Ground-state phase diagram of the hard-core lattice gas on the square lattice

The infinite square lattice consists of the integer points (x, y), with metric R² = x² + y². Each site has an occupation n = 0 or 1, and H = Σ V nᵢnⱼ − Σ μ nᵢ, counting each pair once, with couplings labelled by symmetry class. No two particles may form a pair of class 1, 2, 3, 4, 5 or 6.

class | R² | example | pairs per site
1 | 1 | (0,0) to (1,0) | 2
2 | 2 | (0,0) to (1,1) | 2
3 | 4 | (0,0) to (2,0) | 2
4 | 5 | (0,0) to (2,1) | 4
5 | 8 | (0,0) to (2,2) | 2
6 | 9 | (0,0) to (3,0) | 2
7 | 10 | (0,0) to (3,1) | 4
9 | 16 | (−3,0) to (1,0) | 2

Bound the ground-state energy per site, E₀, for all real V₇, V₉ and μ.

With spatial averages θ = ⟨n⟩ and P = ⟨nᵢnⱼ⟩, the energy per site is E = −μθ + 4V₇P₇ + 2V₉P₉. An inequality that holds in every state of a small cluster can be averaged over all the cluster's symmetry images. That makes it a linear constraint on these moments in any configuration, periodic or not. Below, a, b, c, … are the values on a cluster's sites, in order, and brackets give the classes of their pairs.

On the 4-site cluster a (0,−1), b (−3,0), c (1,0), d (0,1) [ac, ad, cd excluded; ab, bd in class 7; bc in 9], the integer N = a−b+c+d has ⟨N⟩ = 2θ and ⟨N²⟩ = 4θ − 4P₇ − 2P₉, so N(N−1) ≥ 0 gives L₁ = θ − 2P₇ − P₉ ≥ 0.
On the 12-site cluster a (0,−1), b (1,−1), c (−1,0), d (0,0), e (1,0), f (2,0), g (−1,1), k (0,1), l (1,1), m (2,1), o (0,2), p (1,2) [62 pairs excluded; ap, bo, cm, fg in 7], N = a+b+c+d+e+f+g+k+l+m+o+p has ⟨N⟩ = 12θ and ⟨N²⟩ = 12θ + 8P₇, so (N−1)(N−2) ≥ 0 gives L₂ = 1 − 12θ + 4P₇ ≥ 0.
On a (1,−1), b (0,0), c (1,0), d (2,0), e (−1,1), f (0,1), g (1,1), k (2,1), l (3,1), m (0,2), o (1,2), p (2,2), r (1,3) [68 pairs excluded; am, ap, bl, br, de, dr, ep, lm in 7; ar, el in 9], N = a+b+c+d+e+f+g+k+l+m+o+p+r has ⟨N⟩ = 13θ and ⟨N²⟩ = 13θ + 16P₇ + 4P₉, so (N−1)(N−2) ≥ 0 gives L₃ = 1 − 13θ + 8P₇ + 2P₉ ≥ 0.
On a (0,−1), b (1,−1), c (2,−1), d (−1,0), e (0,0), f (1,0), g (2,0), k (3,0), l (−1,1), m (0,1), o (1,1), p (2,1), r (0,2), s (1,2), t (2,2), add these lines, whose means follow the arrows:
  3d − (a + b + c + e + f + g + l + m + o + p + r + s + t) → −10θ
  as + br + bt + cs + gl + lt − 3(cd + dp) → 0, in class 7
  −4dk → −4P₉
  at + cl + cr − 3dt → 0, in a further class 8, with R² = 13
Over 33 allowed states the least sum is −1, so L₄ = 1 − 10θ − 4P₉ ≥ 0.
On a (−1,−1), b (0,−1), c (1,−1), d (2,−1), e (−1,0), f (0,0), g (1,0), k (2,0), l (3,0), m (−1,1), o (0,1), p (1,1), r (2,1), s (3,1), t (−1,2), u (0,2), v (1,2), w (2,2), β (0,3), γ (1,3), add:
  2(l + β) − (a + d + f + g + k + o + p + r + t + u + v + w) → −8θ
  ak + au + dv + rt − 2(gβ + lo) → 0, in class 7
  −(cγ + ms) − 3(bβ + el) → −8P₉
  ar + av + du + kt − 2(kβ + lu) → 0, in class 8
  aw + dt − 2lβ → 0, in a further class 11, with R² = 18
Over 91 allowed states the least sum is −1, so L₅ = 1 − 8θ − 8P₉ ≥ 0.

These, with the obvious P₇ ≥ 0 and P₉ ≥ 0, enclose a polytope with 7 vertices. As E is linear, its least value at a vertex bounds E₀ from below.

vertex | k with Lₖ = 0 | θ | P₇ | P₉ | E
I | 1 | 0 | 0 | 0 | 0
II | 1, 2, 4 | 1/10 | 1/20 | 0 | (2V₇ − μ)/10
III | 2, 3 | 1/11 | 1/44 | 0 | (V₇ − μ)/11
IV | 1, 4, 5 | 1/12 | 1/48 | 1/24 | (V₇ + V₉ − μ)/12
V | 2, 3, 4, 5 | 1/12 | 0 | 1/24 | (V₉ − μ)/12
VI | 3 | 1/13 | 0 | 0 | −μ/13
VII | 1, 5 | 1/16 | 0 | 1/16 | (2V₉ − μ)/16

Periodic structures realize these:
I: the empty lattice.
II: particles only where 3x − y ≡ 0 mod 10 (10-site √10×√10 cell).
III: particles only where 3x − y ≡ 0 mod 11 (11-site cell).
IV: particles only where 3x − y ≡ 0 mod 12 (12-site cell).
V: particles only where 3x + 2y ≡ 0 mod 12 (12-site cell).
VI: particles only where 3x + 2y ≡ 0 mod 13 (13-site √13×√13 cell).
VII: particles only at (0,0), with periods (4,0), (0,4) (16-site 4×4 cell).

As all 7 are realized, the bound is always exact. A realized vertex is a ground state wherever no adjacent vertex (in brackets) is lower:
I: 2V₇ ≥ μ (II), μ ≤ 0 (VI), 2V₉ ≥ μ (VII).
II: μ ≥ 2V₇ (I), μ ≥ 12V₇ (III), 5V₉ + μ ≥ 7V₇ (IV), 5V₉ + μ ≥ 12V₇ (V).
III: 12V₇ ≥ μ (II), 11V₉ + μ ≥ 12V₇ (V), 2μ ≥ 13V₇ (VI).
IV: 7V₇ ≥ 5V₉ + μ (II), V₇ ≤ 0 (V), 2V₉ + μ ≥ 4V₇ (VII).
V: 12V₇ ≥ 5V₉ + μ (II), 12V₇ ≥ 11V₉ + μ (III), V₇ ≥ 0 (IV), μ ≥ 13V₉ (VI), 2V₉ + μ ≥ 0 (VII).
VI: μ ≥ 0 (I), 13V₇ ≥ 2μ (III), 13V₉ ≥ μ (V).
VII: μ ≥ 2V₉ (I), 4V₇ ≥ 2V₉ + μ (IV), 2V₉ + μ ≤ 0 (V).

The last table starts from the box in which each moment has its own range, and admits the Lₖ by cluster size. It counts the region's vertices and those that a structure realizes. The searches whose results were kept took 0.4 s, with candidate clusters and inequalities already listed.

inequalities | vertices | realized | relative volume
none | 8 | 1 | 19400
up to 4 sites | 4 | 1 | 1620
up to 12 sites | 4 | 2 | 1.13
up to 13 sites | 6 | 5 | 1.11
up to 15 sites | 6 | 5 | 1.03
up to 20 sites | 7 | 7 | 1.00